7 repelling beads joined by 7 springs

Classical beads a to g move in a plane. Each of the springs ab, bc, bd, cd, de, ef, fg has the energy r²/2, and each of the 21 pairs of beads adds 1/r, r being their distance. Springs can cross. Enclose the lowest energy E₀.

Bounds are rounded outwards (lower ones down, upper ones up), the best c down, and energies in other dimensions up. Gaps come from the printed bounds.

For any w > 0, 1/r ≥ m(w) − wr²/2 with m = (3/2)w^(1/3), and equality at w = 1/r³. Giving each pair a weight w leaves Σ m(w) plus a quadratic form in the positions, with the matrix Ω = L − L(w), where L is the springs' graph Laplacian and L(w) that of the weights. So Ω ⪰ 0 proves E₀ ≥ Σ m(w).

Equal weights. The degrees are 1, 3, 2, 3, 2, 2, 1, and det(λ − L) = λ(λ − 1)(λ − 3)(λ² − 4λ + 1)(λ² − 6λ + 7). Its lowest nonzero root, 0.2679, must cover the eigenvalue 7w of L(w), so w = 0.03827 (rounded down) and E₀ ≥ 10.61.

Paths. There are 7, 6, 4, 3, 1 pairs at graph distances D = 1, 2, 3, 4, 5. Try w = c/D³. By Cauchy–Schwarz a pair's r² is at most D times the sum of r² along a shortest path, so it loads each spring there by c/D², shared equally among such paths. The loads, divided by c, are
de: 1 + 3/4 + 4/9 + 3/16 + 1/25 = 2.4219
ef: 1 + 2/4 + 3/9 + 3/16 + 1/25 = 2.0608
bd: 1 + 2/4 + 2/9 + 2/16 + 1/25 = 1.8872
ab: 1 + 2/4 + 1/9 + 1/16 + 1/25 = 1.7136
fg: 1 + 1/4 + 1/9 + 2/16 + 1/25 = 1.5261
cd: 1 + 1/4 + 1/9 + 1/16 = 1.4236
bc: 1 + 1/4 = 1.25
Loads up to 1 keep Ω ⪰ 0, so c ≈ 0.4129. The unrounded c gives m ≈ 1.11696, 0.55848, 0.37232, 0.27924, 0.22339 and E₀ ≥ 13.71. Testing Ω directly allows c = 0.5017, for 14.64.

Free weights. E is convex in the Gram matrix of the beads, so its minimum in 6 dimensions is easy to find, and its unrounded distances give the best w, here rounded down.
pairs | D | r | w | m
ab | 1 | 1.200 | 0.578 | 1.2495
bc | 1 | 1.040 | 0.889 | 1.4423
bd | 1 | 1.277 | 0.479 | 1.1736
cd | 1 | 1.082 | 0.79 | 1.3867
de | 1 | 1.394 | 0.368 | 1.0749
ef | 1 | 1.280 | 0.476 | 1.1712
fg | 1 | 1.132 | 0.69 | 1.3255
ac | 2 | 2.114 | 0.105 | 0.7077
ad | 2 | 2.454 | 0.0676 | 0.6110
be | 2 | 2.642 | 0.0542 | 0.5677
ce | 2 | 2.367 | 0.0753 | 0.6334
df | 2 | 2.674 | 0.0522 | 0.5606
eg | 2 | 2.412 | 0.0712 | 0.6217
ae | 3 | 3.765 | 0.0187 | 0.3981
bf | 3 | 3.914 | 0.0166 | 0.3826
cf | 3 | 3.616 | 0.0211 | 0.4145
dg | 3 | 3.806 | 0.0181 | 0.3938
af | 4 | 5.012 | 0.00794 | 0.2992
bg | 4 | 5.043 | 0.00779 | 0.2974
cg | 4 | 4.734 | 0.00942 | 0.3168
ag | 5 | 6.126 | 0.00434 | 0.2447
Ω has the diagonal 0.218, 0.975, 0.11, 1.225, 0.937, 0.736, 0.199, and exact elimination finds only the positive pivots 0.218, 0.160, 0.007, 0.203, 0.147, 0.007. So E₀ ≥ 15.2729. Weights of 14 digits (<0.01 s) give 15.280187, and with the best of 150 descents in 2D,
15.280187 ≤ E₀ ≤ 15.280188.

Relative to the upper bound, the gap is 31% with equal weights, 10% with paths, 4.2% with the best c and under 0.0001% with free weights. The relaxed optimum spans 2 dimensions (numerically), with Σx² = 29.3, 1.22 along its principal axes. In 1D the best found is 18.052.